A ground-state bootstrap for a spin-½ chain with XXZ and ZZZ terms

Each site n ∈ ℤ has a spin ½, with Pauli matrices Xₙ, Yₙ, Zₙ, and

H = Σₙ [XₙXₙ₊₁Zₙ₊₂ + 1.5 ZₙZₙ₊₁Zₙ₊₂].

Without a trial state, bound ⟨ZₙZₙ₊₁Zₙ₊₂⟩ and the energy per site, e, in every translation-invariant ground state.

Bounds are rounded outwards (lower ones down, upper ones up). Widths and percentages come from the printed bounds.

A ground state is stationary and no local operator A can lower its energy, so ⟨[H, A]⟩ = 0 and ⟨A†[H, A]⟩ ≥ 0. Here

[H, Xₙ] = 2i(Xₙ₋₂Xₙ₋₁Yₙ + 1.5Zₙ₋₂Zₙ₋₁Yₙ + 1.5Zₙ₋₁YₙZₙ₊₁ + 1.5YₙZₙ₊₁Zₙ₊₂),
[H, Yₙ] = 2i(−Xₙ₋₂Xₙ₋₁Xₙ − 1.5Zₙ₋₂Zₙ₋₁Xₙ + Xₙ₋₁ZₙZₙ₊₁ − 1.5Zₙ₋₁XₙZₙ₊₁ − 1.5XₙZₙ₊₁Zₙ₊₂ + ZₙXₙ₊₁Zₙ₊₂),
[H, Zₙ] = 2i(−Xₙ₋₁YₙZₙ₊₁ − YₙXₙ₊₁Zₙ₊₂).

A semidefinite program over locally translation-invariant density matrices on three spins gives only ⟨ZₙZₙ₊₁Zₙ₊₂⟩ ≤ 1. Each line adds one equation, or the real part of one inequality, rescaled and with its strings translated to the origin. It was picked for its gain and brevity, from up to 12 violated ones tried at that step. Its value at the previous optimum and the program's new bound follow. Any last steps that gained almost nothing are left out.
- A = X₁: ⟨2X₁X₂Z₃ + 9Z₁Z₂Z₃⟩ ≤ 0 (was 9.00), and now ⟨ZₙZₙ₊₁Zₙ₊₂⟩ ≤ 0.223.
- A = X₁ + 3iZ₁Y₂: ⟨X₁X₂Z₃ − 9Z₁X₂X₃ + 45Z₁Z₂Z₃⟩ ≤ 0 (was 11.24), and now ⟨ZₙZₙ₊₁Zₙ₊₂⟩ ≤ 0.182.

Starting afresh from e ≤ 2.501:
- A = Y₁ − 3Y₂: ⟨13X₁X₂Z₃ − 2X₁Z₂X₃ + 3Z₁X₂X₃ + 17Z₁Z₂Z₃⟩ ≤ 0 (was 35.00), and now e ≤ 0.301.
- A = Y₁ + 2Y₂: ⟨18X₁X₂Z₃ + 8X₁Z₂X₃ − 12Z₁X₂X₃ + 37Z₁Z₂Z₃⟩ ≤ 0 (was 21.00), and now e ≤ 0.001.
The short conditions tried left ⟨ZₙZₙ₊₁Zₙ₊₂⟩ ≥ −1 almost or wholly unchanged.

The state may be averaged over complex conjugation and over the Pauli strings that commute with H, which settles many equations. With the remaining ones that fit the window (for single strings A within it), and the inequalities of all A on k adjacent spins, the bounds are as follows. Widths are those of e, relative to the estimate |e| ≈ 1.65444 from the trial state below.

spins | k | equations | ⟨ZₙZₙ₊₁Zₙ₊₂⟩ | e | width / |e| | time
3 | 2 | 0 | −1 to 0.180 | −2.501 to 0.001 | 151% | 0.07 s
4 | 2 | 0 | −0.989 to 0.135 | −1.764 to 0.001 | 107% | 0.07 s
5 | 3 | 0 | −0.953 to −0.114 | −1.764 to −0.603 | 70% | 0.2 s
6 | 4 | 12 | −0.926 to −0.342 | −1.764 to −0.923 | 51% | 2 s
7 | 4 | 44 | −0.921 to −0.374 | −1.686 to −0.963 | 44% | 16 s

A matrix-product state of bond dimension 32 has ⟨ZₙZₙ₊₁Zₙ₊₂⟩ = −0.9114 and proves e ≤ −1.65444. On seven spins:

conditions | ⟨ZₙZₙ₊₁Zₙ₊₂⟩
equations only | −0.951 to 0.951
equations, k = 1 | −0.951 to 0.110
equations, k = 2 | −0.951 to 0.095
equations, k = 3 | −0.923 to −0.140
equations, k = 4 | −0.921 to −0.374
e ≤ −1.65444 only | −0.959 to −0.800
equations, k = 4, e ≤ −1.65444 | −0.921 to −0.856

The interval from commutators, of width 0.547, is 3.4 times wider than the one from the trial energy, of width 0.159. On seven spins positivity alone gives e ≥ −1.686, and commutators add nothing to these digits. Without a trial state, the best bounds are −0.921 ≤ ⟨ZₙZₙ₊₁Zₙ₊₂⟩ ≤ −0.374 and −1.686 ≤ e ≤ −0.963. They come from the first table's row for seven spins. The programs' certificates are not printed.